Quantum Max Cut on a bipartite graph with 6 vertices and 7 edges, with weights

On 6 qubits, hᵢⱼ = (1 − SWAPᵢⱼ)/2 projects on a singlet. Bound the top eigenvalue λ of Σ w hᵢⱼ over the 7 edges:
w = 2 on 2–3, 2–5, 2–6, 3–4, 4–5, 4–6
w = 1 on 1–2

Bounds are rounded outwards (lower ones down, upper ones up). Percentages come from the printed bounds, and the share of λ that the cut achieves is rounded down.

Any state's score bounds λ from below. A maximum cut, {1,3,5,6} | {2,4}, takes every edge, and scores 13/2 as a product state. Singlets on the matching 2–6, 3–4 leave 1/4 on the other edges, and score 4 + 9/4 = 6.25.

From above, a star of d edges has Σh ≤ (d+1)/2, so the positive parts of 2⟨h⟩ − 1 form a fractional matching. Its dual, yᵢ + yⱼ ≥ w with y = 2 on {2,4} (0 elsewhere), gives λ ≤ (13 + 4)/2 = 8.5.

Squares of Hermitian operators are nonnegative, and expand by h² = h and {hᵢⱼ, hᵢₖ} = (hᵢⱼ + hᵢₖ − hⱼₖ)/2.
  (2 − (h₂₃ + h₂₅ + h₂₆))² = 4 − 2(h₂₃ + h₂₅ + h₂₆) − 0.5(h₃₅ + h₃₆ + h₅₆), weight 2
  (9 − 2h₁₂ − 4(h₂₃ + h₂₅ + h₂₆))² = 81 − 20h₁₂ − 36(h₂₃ + h₂₅ + h₂₆) − 4(h₁₃ + h₁₅ + h₁₆) − 8(h₃₅ + h₃₆ + h₅₆), weight 1
  (2 − (h₃₄ + h₄₅ + h₄₆))² = 4 − 2(h₃₄ + h₄₅ + h₄₆) − 0.5(h₃₅ + h₃₆ + h₅₆), weight 20
The weighted sum is ≥ 0, with constant 2×4 + 81 + 20×4 = 169. Dropping non-edges, each coefficient of −h should reach 20w:
  1–2: 20
  2–3, 2–5, 2–6: 2×2 + 36 = 40
  3–4, 4–5, 4–6: 20×2 = 40
So λ ≤ 169/20 = 8.45.

Diagonalization certifies 8.40102 ≤ λ ≤ 8.40103. Measured from the lower end, the stars are 1.2% off and these squares 0.58%. At level k of a hierarchy, a semidefinite program finds the best sum of squares of degree-k polynomials in Paulis or swaps:
  Pauli level 1 (7 moments): λ ≤ 13.0001, 55% off
  swap level 1 (19 moments): λ ≤ 8.40103, <0.001% off
  Pauli level 2 (19 moments): λ ≤ 8.40103, <0.001% off
  swap level 2 (23 moments): λ ≤ 8.40103, <0.001% off

Total spin 3 scores 0. For each lower total spin S, the top eigenvalue, and its bound from swap level 1 with ⟨hS²⟩ = S(S+1)⟨h⟩ imposed:
  S = 2, irrep [5,1], dimension 6 − 1 = 5: x/2 ≈ 5.195, where x³ − 18x² + 86x − 72 = 0; bound 5.195
  S = 1, irrep [4,2], dimension 15 − 6 = 9: x/2 ≈ 8.401, where x³ − 34x² + 358x − 1160 = 0; bound 8.402
  S = 0, irrep [3,3], dimension 20 − 15 = 5: 8; bound 8.001
Only S = 1 has a bound reaching λ.

By the printed squares alone, the cut achieves 6.5/8.45 ≥ 76.9% of λ.